Temple's inequality for a hindered plane rotor

(a) A plane rotor has H = −d²/dθ² + V with V = −(1/2) cos θ + (1/20) cos 2θ, on 2π-periodic functions and in units of its rotational constant. E₀ is its lowest energy. Enclose E₀ from the mean and variance of H in simple states, with a proved bound on the next level.
(b) As in (a), with V = −(1/2) cos θ + (1/10) cos 2θ.

Bounds are rounded outwards (lower ones down, upper ones up), and energy variances are rounded up. Gaps and percentages come from the rounded numbers as printed.

(a) The ground state has no node, so work among states even in θ. With c = cos θ ∈ [−1, 1], V = c²/10 − c/2 − 1/20.

Let E₁ be the next level in this sector. Without V, level n is n². Since
  V + 9/20 = c²/10 − c/2 + 2/5 = (1 − c)(2/5 − c/10) ≥ 0
min–max gives E₁ ≥ 1 − 9/20 = 11/20.

If E₁ ≥ ρ, then (H − E₀)(H − ρ) ≥ 0, so a state of mean energy η < ρ and variance σ² gives Temple's bounds η − σ²/(ρ − η) ≤ E₀ ≤ η. Take ρ = 11/20.

For ψ = 1 + 2c/5, Hψ = c³/25 − c²/10 − 3c/25 − 1/20. Averaging over the normalized measure, ⟨cⁿ⁺²⟩/⟨cⁿ⟩ = (n + 1)/(n + 2) and odd moments vanish, so ⟨c²⟩ = 1/2, ⟨c⁴⟩ = 3/8 and ⟨c⁶⟩ = 5/16. Then
  ‖ψ‖² = ⟨4c²/25 + 4c/5 + 1⟩ = 2/25 + 1 = 27/25
  (ψ, Hψ) = ⟨2c⁴/125 − 37c²/250 − 7c/50 − 1/20⟩ = 3/500 − 37/500 − 1/20 = −59/500
  ‖Hψ‖² = ⟨c⁶/625 − c⁵/125 + c⁴/2500 + c³/50 + 61c²/2500 + 3c/250 + 1/400⟩ = 1/2000 + 3/20000 + 61/5000 + 1/400 = 307/20000
so η = (−59/500)/(27/25) = −59/540 and σ² = (307/20000)/(27/25) − (59/540)² < 0.00228. Thus E₀ ≥ −59/540 − 0.00228/(11/20 + 59/540) > −0.1128.

So −0.1128 ≤ E₀ ≤ −0.1092, a gap of 1.1% of the zero-point energy (0.339). Numerically (uncertified) E₀ ≈ −0.11053. On the same scale the lower bound misses it by 0.67%, and the upper by 0.39%. With the numerical E₁ ≈ 1.114 for ρ, this state would give about −0.11112 (uncertified).

(b) With c = cos θ ∈ [−1, 1], V = c²/5 − c/2 − 1/10.

Without V, level n is n². Since
  V + 2/5 = c²/5 − c/2 + 3/10 = (1 − c)(3/10 − c/5) ≥ 0
min–max gives E₁ ≥ 1 − 2/5 = 3/5.

Take ρ = 3/5.

For ψ = 1 + 5c/12, Hψ = c³/12 − c²/120 − c/8 − 1/10. Averaging over the normalized measure, ⟨cⁿ⁺²⟩/⟨cⁿ⟩ = (n + 1)/(n + 2) and odd moments vanish, so ⟨c²⟩ = 1/2, ⟨c⁴⟩ = 3/8 and ⟨c⁶⟩ = 5/16. Then
  ‖ψ‖² = ⟨25c²/144 + 5c/6 + 1⟩ = 25/288 + 1 = 313/288
  (ψ, Hψ) = ⟨5c⁴/144 + 23c³/288 − 29c²/480 − c/6 − 1/10⟩ = 5/384 − 29/960 − 1/10 = −15/128
  ‖Hψ‖² = ⟨c⁶/144 − c⁵/720 − 299c⁴/14400 − 7c³/480 + 83c²/4800 + c/40 + 1/100⟩ = 5/2304 − 299/38400 + 83/9600 + 1/100 = 1501/115200
so η = (−15/128)/(313/288) = −135/1252 and σ² = (1501/115200)/(313/288) − (135/1252)² < 0.000363. Thus E₀ ≥ −135/1252 − 0.000363/(3/5 + 135/1252) > −0.10835.

So −0.10835 ≤ E₀ ≤ −0.10782, a gap of 0.18% of the zero-point energy (0.292). Numerically (uncertified) E₀ ≈ −0.107979. On the same scale the lower bound misses it by 0.13%, and the upper by 0.054%. With the numerical E₁ ≈ 1.134 for ρ, this state would give about −0.108120 (uncertified).